Which solvable potential comes closest to a sum of two powers?

In the continuum in three dimensions, H = −∇² + V(r) (ħ = 1, mass ½), with V(r) = r^(3/2) − 1/√r. With n radial nodes, bound the levels (n = 0, ℓ = 3), (n = 2, ℓ = 1), (n = 0, ℓ = 6) and (n = 2, ℓ = 3) by pointwise comparison with solvable potentials. Errors, in brackets, are relative to the kinetic energy.

Bounds are rounded outwards (lower ones down, upper ones up). Errors and the gap come from the printed numbers.

Let U be V plus the centrifugal term. If U − W ≥ c everywhere, min–max puts each level above c plus W's level, and U − W ≤ c puts it below. Each c is proved in interval arithmetic, for rounded parameters. Only some of the forms tried are listed. On each side the last is the best, leaving aside any that barely improves on a simpler one. Errors are measured from the middle of the node count's interval.

For n = 0, ℓ = 3, U = r^(3/2) − 1/√r + 12/r², and a validated node count gives 6.45027 < E < 6.45028, with a kinetic energy near 3.14.
- The Coulomb form, W = s(s − 1)/r² − b/r, has the level −b²/(2n + 2s)². With s = 4 and b = 13.5: W = 12/r² − 13.5/r and U − W ≥ 8.694, tightest at r ≈ 2.4. Adding −(13.5/8)² ≈ −2.848 gives E ≥ 5.84 (19%).
- The Pöschl–Teller form, W = α²s(s − 1)/sinh²(αr) − α²b(b + 1) sech²(αr), has the level −α²(b − s − 2n)² if b > s + 2n. With α = 0.16, s = 3.86 and b = 29.4: W = 0.28261376/sinh²(0.16r) − 22.880256 sech²(0.16r) and U − W ≥ 23.13946, tightest at r ≈ 2.9. Adding −(0.16·25.54)² ≈ −16.698665 gives E ≥ 6.4407 (0.30%).
- From below, the search found no gain from moving s away from 4 in the Coulomb form.
- The oscillator form, W = s(s − 1)/r² + b²r², has the level b(4n + 2s + 1). With s = 4 and b = 0.704: W = 12/r² + 0.495616r² and U − W ≤ 0.224, tightest at r ≈ 2.5. Adding 0.704·9 ≈ 6.336 gives E ≤ 6.56 (3.5%).
- The trigonometric Rosen–Morse form, W = s(s − 1)α²/sin²(αr) − bα cot(αr), has the level −b²/(2n + 2s)² + α²(n + s)² inside a wall at π/α. With α = 0.45, s = 5.03 and b = 12.5: W = 4.10485725/sin²(0.45r) − 5.625 cot(0.45r) and U − W ≤ 2.9038, tightest at r ≈ 1.8 and 3.1. Adding 2.2635² − (12.5/10.06)² ≈ 3.5795 gives E ≤ 6.484 (1.1%).
- From above, the search found no gain from moving s away from 4 in the oscillator form.
The gap is 1.4%. This is how far the two best curves lie from U:
r | 1.3 | 1.8 | 2.4 | 3.1 | 3.8
probability inside r | 2% | 14% | 48% | 85% | 98%
Pöschl–Teller, below | 0.0456 | 0.0019 | 0.0037 | 0.0009 | 0.0503
trigonometric Rosen–Morse, above | 0.1673 | 0.0005 | 0.0190 | 0.0002 | 0.1518

For n = 2, ℓ = 1, U = r^(3/2) − 1/√r + 2/r², and a validated node count gives 8.8575 < E < 8.8576, with a kinetic energy near 4.18.
- Pöschl–Teller, with α = 0.16, s = 1.88 and b = 30.4: W = 0.04235264/sinh²(0.16r) − 24.436736 sech²(0.16r) and U − W ≥ 24.1702, tightest at r ≈ 0.92 and 3.9. Adding −(0.16·24.52)² ≈ −15.3915 gives E ≥ 8.778 (1.9%).
- Oscillator, with s = 2 and b = 0.66: W = 2/r² + 0.4356r² and U − W ≤ 0.706, tightest at r ≈ 3.2. Adding 0.66·13 ≈ 8.580 gives E ≤ 9.29 (10%).
- Trigonometric Rosen–Morse, with α = 0.49, s = 2.96 and b = 9.19: W = 1.39296416/sin²(0.49r) − 4.5031 cot(0.49r) and U − W ≤ 4.169, tightest at r ≈ 0.93 and 3.9. Adding 2.4304² − (9.19/9.92)² ≈ 5.049 gives E ≤ 9.22 (8.7%).

For n = 0, ℓ = 6, U = r^(3/2) − 1/√r + 42/r², and a validated node count gives 10.50057 < E < 10.50058, with a kinetic energy near 4.82.
- Coulomb, with s = 7 and b = 29.7: W = 42/r² − 29.7/r and U − W ≥ 14.442, tightest at r ≈ 3.3. Adding −(29.7/14)² ≈ −4.500 gives E ≥ 9.94 (12%).
- Pöschl–Teller, with α = 0.11, s = 6.79 and b = 56.6: W = 0.47570061/sinh²(0.11r) − 39.447936 sech²(0.11r) and U − W ≥ 40.5149, tightest at r ≈ 2.6. Adding −(0.11·49.81)² ≈ −30.02054 gives E ≥ 10.4943 (0.13%).
- Oscillator, with s = 7 and b = 0.645: W = 42/r² + 0.416025r² and U − W ≤ 0.9181, tightest at r ≈ 3.4. Adding 0.645·15 ≈ 9.6750 gives E ≤ 10.594 (1.9%).
- Trigonometric Rosen–Morse, with α = 0.32, s = 8.94 and b = 29.2: W = 7.26872064/sin²(0.32r) − 9.344 cot(0.32r) and U − W ≤ 5.0021, tightest at r ≈ 4.1. Adding 2.8608² − (29.2/17.88)² ≈ 5.5171 gives E ≤ 10.520 (0.40%).

For n = 2, ℓ = 3, U = r^(3/2) − 1/√r + 12/r², and a validated node count gives 11.4681 < E < 11.4682, with a kinetic energy near 5.25.
- Coulomb, with s = 4 and b = 24.1: W = 12/r² − 24.1/r and U − W ≥ 12.652, tightest at r ≈ 3.0. Adding −(24.1/12)² ≈ −4.033 gives E ≥ 8.61 (54%).
- Pöschl–Teller, with α = 0.12, s = 3.83 and b = 49.5: W = 0.15608016/sinh²(0.12r) − 35.9964 sech²(0.12r) and U − W ≥ 36.428, tightest at r ≈ 4.6. Adding −(0.12·41.67)² ≈ −25.0040002 gives E ≥ 11.423 (0.86%).
- Oscillator, with s = 4 and b = 0.634: W = 12/r² + 0.401956r² and U − W ≤ 1.095, tightest at r ≈ 3.7. Adding 0.634·17 ≈ 10.778 gives E ≤ 11.88 (7.8%).
- Trigonometric Rosen–Morse, with α = 0.38, s = 5.39 and b = 17.9: W = 3.41680724/sin²(0.38r) − 6.802 cot(0.38r) and U − W ≤ 5.233, tightest at r ≈ 1.5 and 4.5. Adding 2.8082² − (17.9/14.78)² ≈ 6.419 gives E ≤ 11.66 (3.7%).

By these comparisons, the step from (n = 0, ℓ = 3) up to (n = 2, ℓ = 1) is between 2.29 and 2.78, which proves their order.